Rydberg blockade on a 22-site patch of the square lattice, at detuning Δ = 6

22 atoms sit on a square grid of spacing 1 (dots are empty):
  1  2  3  4  .
  5  6  7  8  9
  . 10 11 12 13
 14 15 16 17 18
 19 20 21 22  .
A radius of 1.6 blockades 61 pairs. No such pair may be doubly excited. In units of half the Rabi frequency, H = −Σ σˣᵢ − Δk on the allowed configurations, where k counts excited atoms and Δ = 6. Bound the lowest energy E₀.

Bounds, including those on Hψ/ψ, ⟨k⟩ and the cliques' levels, are rounded outwards (lower ones down, upper ones up). Widths come from the printed bounds.

Keeping the blockade only inside the cliques {1,2,5,6}, {3,4,7,8}, {9}, {10,11,15,16}, {12,13,17,18}, {14,19,20}, {21,22} enlarges the space, which can only lower the energy. Each clique is then a superatom whose drive grows as √size, with lowest level −(6 + √(36 + 4×4))/2 > −6.606, −(6 + √(36 + 4×3))/2 > −6.465, −(6 + √(36 + 4×2))/2 > −6.317 and −(6 + √(36 + 4×1))/2 > −6.163, so E₀ ≥ −4×6.606 − 6.465 − 6.317 − 6.163 = −45.369.

Off-diagonal elements are ≤ 0, so E₀ ≥ min Hψ/ψ for any ψ > 0 (Barta). The N(k) configurations with k excitations leave at most F(k) atoms free to be excited. Take ψ = 2.06ᵏ. Then Hψ/ψ (last column) is lowest for an excited set that leaves the most free:
k | N | such a set | its free atoms | F | −k/2.06 − 6k − 2.06F ≥
0 | 1 | {} | {1…22} | 22 | −45.32
1 | 22 | {1} | {3,4,7…22} | 18 | −43.57
2 | 170 | {1,3} | {9…22} | 14 | −41.82
3 | 577 | {1,3,9} | {10,11,14…22} | 11 | −42.12
4 | 869 | {1,3,9,18} | {10,11,14,15,16,19,20,21} | 8 | −42.43
5 | 523 | {1,3,9,10,19} | {17,18,21,22} | 4 | −40.67
6 | 111 | {1,3,9,11,18,21} | {14,19} | 2 | −43.04
7 | 5 | {1,3,9,10,18,19,21} | {} | 0 | −45.4
So this ψ gives E₀ ≥ −45.40. From above, ψ = 18ᵏ weights the rows by N×324ᵏ, mostly k = 6 (6.4%) and k = 7 (93.5%). The unrounded weights give ⟨k⟩ ≥ 6.934, so E₀ ≤ −(6 + 2/18)⟨k⟩ ≤ −42.37.

Now let ψ be any function of k. Barta gives E₀ ≥ −44.24 if every ratio r(k) = ψ(k+1)/ψ(k) has F(k)r(k) ≤ 44.24 − 6k − k/r(k−1). Rounding each down:
  r(0) = 44.24/22 → 2.01
  r(1) = (44.24 − 6 − 1/2.01)/18 → 2.096
  r(2) = (44.24 − 12 − 2/2.096)/14 → 2.234
  r(3) = (44.24 − 18 − 3/2.234)/11 → 2.263
  r(4) = (44.24 − 24 − 4/2.263)/8 → 2.309
  r(5) = (44.24 − 30 − 5/2.309)/4 → 3.018
  r(6) = (44.24 − 36 − 6/3.018)/2 → 3.125
and finally 44.24 − 42 − 7/3.125 ≈ 0 ≥ 0. This is a tridiagonal eigenproblem with squared off-diagonals (k+1)F(k) = 22, 36, 42, 44, 40, 24, 14. Rayleigh's upper bound replaces F(k) by its mean (k+1)N(k+1)/N(k), giving 22, 2²×170/22 ≈ 30.9, 3²×577/170 ≈ 30.5, 4²×869/577 ≈ 24.1, 5²×523/869 ≈ 15.0, 6²×111/523 ≈ 7.64, 7²×5/111 ≈ 2.21.

Or each excited atom brings its own factor:
atoms | neighbours | factor | true occupation ≈
1, 19 | 1: {2,5,6} | 3.16 | 0.57
4, 22 | 4: {3,7,8,9} | 0.73 | <0.0001
5, 14 | 5: {1,2,6,10} | 3.16 | 0.38
9, 18 | 9: {4,8,12,13} | 4.87 | 0.97
2, 20 | 2: {1,3,5,6,7} | 0.72 | <0.0001
3, 21 | 3: {2,4,6,7,8} | 4.87 | 0.97
13 | 13: {8,9,12,17,18} | 0.52 | <0.0001
6, 15 | 6: {1,2,3,5,7,10,11} | 0.22 | <0.0001
8, 17 | 8: {3,4,7,9,11,12,13} | 0.19 | <0.0001
10 | 10: {5,6,7,11,14,15,16} | 3.16 | 0.07
7, 16 | 7: {2,3,4,6,8,10,11,12} | 0.3 | <0.0001
11 | 11: {6,7,8,10,12,15,16,17} | 3.16 | 0.90
12 | 12: {7,8,9,11,13,16,17,18} | 0.52 | <0.0001
Of the 2278 configurations, none is worse than the first of these three:
  none excited, all free: −6×3.16 − 2×0.72 − 4×4.87 − 2×0.73 − 2×0.22 − 2×0.3 − 2×0.19 − 2×0.52 ≥ −43.800
  {3,9,18,21} excited, {1,5,10,11,14,19} free: −24 − 4/4.87 − 6×3.16 ≥ −43.782
  {3,9,11,18,21} excited, {1,5,14,19} free: −30 − 4/4.87 − 1/3.16 − 4×3.16 ≥ −43.778
So E₀ ≥ −43.800, against −45.40 with one factor.

Barta's and Rayleigh's bounds, each optimized separately, with parameters counted after symmetry and widths relative to the 1.4681 that driving provably gains below −42:
  ψ(k), from the two tridiagonal eigenvalues (7 parameters): [−44.2395, −42.3857], 126%
  a factor per excited atom (13 parameters, 0.1 s): [−43.7713, −43.4570], 21%
  × a function of k (19 parameters, 0.1 s): [−43.6227, −43.4570], 11%
  × a factor per free atom (31 parameters, 0.7 s): [−43.4902, −43.4673], 1.6%
  × pair factors at distance 2 in the blockade graph (67 parameters, 3 s): [−43.4837, −43.4678], 1.1%
  eigenvector (all 2278 configurations): [−43.4682, −43.4681]

Eigenvectors also give E₀ ≥ −41.7775 at Δ = 5.75 and −45.1632 at 6.25. By concavity in Δ, the ground state's ⟨k⟩ lies between 4(43.4681 − 41.7775) = 6.7624 and 4(45.1632 − 43.4681) = 6.7804. So a measurement finds one of the 5 maximum independent sets with probability ≥ ⟨k⟩ − 6 ≥ 0.7624 (numerically 0.79).